A renormalized lower bound for a spin-½ chain with XXZ, XZ and ZX terms

Each site n ∈ ℤ has a spin ½, with Pauli matrices Xₙ, Yₙ, Zₙ, and

H = Σₙ [−XₙXₙ₊₁Zₙ₊₂ + 2 XₙZₙ₊₁ − 0.25 ZₙXₙ₊₁].

Bound the ground-state energy per site, e, by consistent marginals that a matrix-product tensor compresses.

Bounds are rounded outwards (lower ones down, upper ones up). Gaps come from the printed numbers.

Take the matrix-product state with A(↑) = [[10, −2], [2, −1]] and A(↓) = [[−5, −5], [5, −1]]. On the entries 11, 12, 22 of a symmetric M, its transfer map M → ΣAMAᵀ is [[125, 10, 29], [−5, −34, 7], [29, −14, 2]], with leading eigenvalue 131.36. Contracting with the left and right fixed points [[0.815, 0.017], [0.017, 0.185]] and [[0.815, −0.017], [−0.017, 0.185]] (shown rounded) gives ⟨XₙXₙ₊₁Zₙ₊₂⟩ = 0.3892, ⟨XₙZₙ₊₁⟩ = −0.6027 and ⟨ZₙXₙ₊₁⟩ = −0.6027, so e ≤ −1.443. Bond dimension χ = 48 gives e ≤ −1.567. The best product state found has −1.328, which puts the correlation energy at about 0.239. Gaps to −1.567, in brackets below, are fractions of that.

Minimizing the energy over density matrices of a window whose left and right marginals agree gives e ≥ −1.816 on 3 sites (104%), −1.746 on 4 (75%), −1.631 on 5 (27%), −1.613 on 6 (19%) and −1.597 on 7 (13%), the last in 4 s.

Beyond six sites, keep only ω = (1⊗W⊗1)ρ(1⊗W⊗1)ᵀ, of side 4χ², where W sends the inner spins to the product of their matrices: ↑↑ → [[96, −18], [18, −3]], ↑↓ → [[−60, −48], [−15, −9]], ↓↑ → [[−60, 15], [48, −9]], ↓↓ → [[0, 30], [−30, −24]], and so on. If R and L multiply in one more spin's matrix on the right and on the left, the next length's ω′ ⪰ 0 has tr_right ω′ = (1⊗R)ω(1⊗R)ᵀ and tr_left ω′ = (L⊗1)ω(L⊗1)ᵀ. The true state meets all these conditions whatever the tensor, so each entry below is a lower bound on e. A column ends when it stalls, closes the gap or grows costly. No bound was obtained with χ = 4.

sites | side of ρ | the tensor above | a χ = 3 tensor with energy −1.452
8 | 256 | −1.612 (19%), 0.3 s | −1.605 (16%), 0.8 s
12 | 4096 | −1.612 (19%), 0.5 s | −1.605 (16%), 2 s

With χ = 2 or 3, compression by these tensors does no better than seven full sites. A random χ = 2 tensor gives −1.612 (19%) on 12 sites. Altogether −1.597 ≤ e ≤ −1.567. The lower bound comes from the uncompressed window of seven sites, and the upper from the state with χ = 48, by separate certificates that are not printed.

uncertified mean | optimum on 12 sites, χ = 3 | a trial state of large χ
XₙXₙ₊₁Zₙ₊₂ | 0.2399 | 0.2486
XₙZₙ₊₁ | −0.6092 | −0.5936
ZₙXₙ₊₁ | 0.5828 | 0.5262